Ground-state phase diagram of the 3-state Potts model on the star lattice

The infinite star lattice has sites (0,−5), (−5,0), (5,0), (3,1), (1,3), (0,5), repeated with periods (4,4) and (−4,8), with metric R² = x² + xy + y². Each site has one of 3 colours s, and H = Σ J δ(sᵢ, sⱼ), counting each pair once, with couplings labelled by symmetry class.

class | R² | example | pairs per site
1 | 3 | (5,0) to (3,1) | 1
2 | 4 | (3,1) to (1,3) | 1/2
6 | 28 | (5,0) to (−1,4) | 1

Bound the ground-state energy per site, E₀, for all real J₁, J₂ and J₆.

With spatial averages P = ⟨δ(sᵢ, sⱼ)⟩, the energy per site is E = J₁P₁ + (1/2)J₂P₂ + J₆P₆. An inequality that holds in every state of a small cluster can be averaged over all the cluster's symmetry images. That makes it a linear constraint on these moments in any configuration, periodic or not. Below, a, b, c, … are the values on a cluster's sites, in order, and brackets give the classes of their pairs.

On the parallelogram a (5,0), b (3,1), c (1,3), d (−1,4) [ab, cd in class 1; bc in 2; da in 6], one of a = b, b = c, c = d, d ≠ a must fail. Their failure rates obey 2(1 − P₁) + (1 − P₂) + (P₆) ≥ 1, or L₁ = 2 − 2P₁ − P₂ + P₆ ≥ 0.
On the parallelogram a (1,3), b (−1,4), c (5,0), d (3,1) [ab, cd in 1; da in 2; bc in 6], one of a = b, b = c, c = d, d ≠ a must fail. Their failure rates obey 2(1 − P₁) + (1 − P₆) + (P₂) ≥ 1, or L₂ = 2 − 2P₁ + P₂ − P₆ ≥ 0.
On (5,0), (3,1), (−1,4) [ab in 1; bc in a further class 3, with R² = 13; ac in 6], weights 1, 1, −1 give ⟨Σ N²⟩ = 3 + 2P₁ − 2P₆ − 2P₃ ≥ 1, or 1 + P₁ − P₆ − P₃ ≥ 0. Here N is the total weight of the sites of one colour, and 3 integers with a given sum have the least Σ N² when as equal as possible. On a (4,−1), b (5,0), c (3,1), d (1,3) [ab, ac, bc in 1; cd in 2; ad, bd in 3], unit weights give ⟨Σ N²⟩ = 4 + 6P₁ + 2P₂ + 4P₃ ≥ 4+1+1, or −1 + 3P₁ + P₂ + 2P₃ ≥ 0. Adding these two with weights 2 and 1 cancels P₃ and leaves L₃ = 1 + 5P₁ + P₂ − 2P₆ ≥ 0.
On (5,0), (3,1), (−1,4) [ab in 1; bc in 3; ac in 6], weights 1, 1, −1 give ⟨Σ N²⟩ = 3 + 2P₁ − 2P₆ − 2P₃ ≥ 1, or 1 + P₁ − P₆ − P₃ ≥ 0. On (3,−4), (5,0), (1,3) [bc in 3; ab in 6; ac in a further class 7, with R² = 39], weights −1, 1, 1 give ⟨Σ N²⟩ = 3 − 2P₆ + 2P₃ − 2P₇ ≥ 1, or 1 − P₆ + P₃ − P₇ ≥ 0. On a (4,−1), b (5,0), c (7,0), d (3,1), e (1,3) [ab, ad, bd in 1; bc, de in 2; ac, ae, be, cd in 3; ce in a further class 5, with R² = 27], unit weights give ⟨Σ N²⟩ = 5 + 6P₁ + 4P₂ + 8P₃ + 2P₅ ≥ 4+4+1, or −2 + 3P₁ + 2P₂ + 4P₃ + P₅ ≥ 0. On a (3,−4), b (4,−3), c (−3,−1), d (5,0), e (−4,1), f (1,3), g (−1,4) [ab, ce, fg in 1; bd, df in 3; ac, bf, eg in 5; ad, dg in 6; ae, af, bc, bg, cg, ef in 7; ag, be, cf in a further class 8′, with R² = 48; cd, de in a further class 12, with R² = 73], weights 1, 1, 1, −2, −1, −1, 2 give ⟨Σ N²⟩ = 13 − 4P₁ − 12P₆ − 4P₅ + 8P₇ ≥ 1, or 3 − P₁ − 3P₆ − P₅ + 2P₇ ≥ 0. Adding these four with weights 6, 2, 1 and 1 cancels P₃, P₅ and P₇ and leaves L₄ = 9 + 8P₁ + 2P₂ − 11P₆ ≥ 0.

These, with the obvious P₁ ≥ 0, P₂ ≥ 0, 1 − P₂ ≥ 0, P₆ ≥ 0 and 1 − P₆ ≥ 0, enclose a polytope with 10 vertices. As E is linear, its least value at a vertex bounds E₀ from below.

vertex | k with Lₖ = 0 | P₁ | P₂ | P₆ | E
I | 1, 2 | 1 | 1 | 1 | (2J₁ + J₂ + 2J₆)/2
II | 1, 2 | 1 | 0 | 0 | J₁
III | 3, 4 | 0 | 1 | 1 | (J₂ + 2J₆)/2
IV | – | 0 | 0 | 0 | 0
V | 3 | 0 | 0 | 1/2 | J₆/2
VI | 1 | 1/2 | 1 | 0 | (J₁ + J₂)/2
VII | – | 0 | 1 | 0 | J₂/2
VIII | 2 | 1/2 | 0 | 1 | (J₁ + 2J₆)/2
IX | 4 | 1/4 | 0 | 1 | (J₁ + 4J₆)/4
X | 3, 4 | 7/39 | 0 | 37/39 | (7J₁ + 37J₆)/39

Periodic structures realize these:
I: colour 1 everywhere.
II: colour 1 where x − y ≡ 2 mod 3; otherwise colour 2 (6-site cell).
III: colour 1 where 4x − y ≡ 5, 7 mod 12; colour 2 for 1, 11; otherwise colour 3 (6-site cell).
IV: colour 1 where 4x − y ≡ 4, 5 mod 12; colour 2 for 7, 11; otherwise colour 3 (6-site cell).
V: colour 1 where 5x + y ≡ 4, 8, 11, 19 mod 24; colour 2 for 5, 13, 16, 20; otherwise colour 3 (12-site cell).
VI: colour 1 at (4,−3), (4,−1), (5,0), (7,0), (3,1), (1,3); colour 2 at (−4,1), (−4,3), (−3,4), (−1,4), (7,5), (5,7); otherwise colour 3, with periods (12,0), (0,12) (18-site cell).
VII: colour 1 where x ≡ 0, 5, 7 mod 12; colour 2 for 1, 3, 8; otherwise colour 3 (18-site cell).
VIII: colour 1 at (1,−4), (−3,−1), (4,−1), (−5,0), (7,0), (−9,1), (8,1), (−4,3), (1,3), (−3,4), (−5,5), (0,5); otherwise colour 2, with periods (8,8), (−8,16) (24-site cell).
IX: colour 1 at (−3,−1), (4,−1), (−9,1), (8,1), (−4,3), (1,3), (−5,5), (0,5); colour 2 at (0,−5), (1,−4), (4,−3), (−5,0), (7,0), (−4,1), (−3,4), (0,7); otherwise colour 3, with periods (8,8), (−8,16) (24-site cell).

No structure was found for X, so the bounds do not meet everywhere. At J₁ = 1, J₂ = 1, J₆ = −1, for example, X and IX give −10/13 ≤ E₀ ≤ −3/4, a gap of 1.1% of the range of the realized vertices' energies, −3/4 to 1. A realized vertex is a ground state wherever no adjacent vertex (in brackets) is lower, for example:
III: J₁ ≥ 0 (I), J₂ + J₆ ≤ 0 (V), J₆ ≤ 0 (VII), J₁ ≥ 2J₂ (IX), 14J₁ ≥ 39J₂ + 4J₆ (X).
IV: J₁ ≥ 0 (II), J₆ ≥ 0 (V), J₂ ≥ 0 (VII).
V: J₂ + J₆ ≥ 0 (III), J₆ ≤ 0 (IV), 2J₁ + 5J₆ ≥ 0 (X).
VI: J₁ + 2J₆ ≥ 0 (I), J₁ ≥ J₂ (II), J₁ ≤ 0 (VII).
VII: J₆ ≥ 0 (III), J₂ ≤ 0 (IV), J₁ ≥ 0 (VI).
VIII: J₁ + J₂ ≥ 0 (I), J₁ ≥ 2J₆ (II), J₁ ≤ 0 (IX).
IX: 2J₂ ≥ J₁ (III), J₁ ≥ 0 (VIII), 11J₁ + 8J₆ ≤ 0 (X).

The last table starts from the box in which each moment has its own range, and admits the Lₖ by cluster size. It counts the region's vertices and those that a structure realizes. The searches whose results were kept took 0.07 s, with candidate clusters and inequalities already listed.

inequalities | vertices | realized | relative volume
none | 8 | 5 | 1.23
up to 4 sites | 9 | 8 | 1.001
up to 7 sites | 10 | 9 | 1.000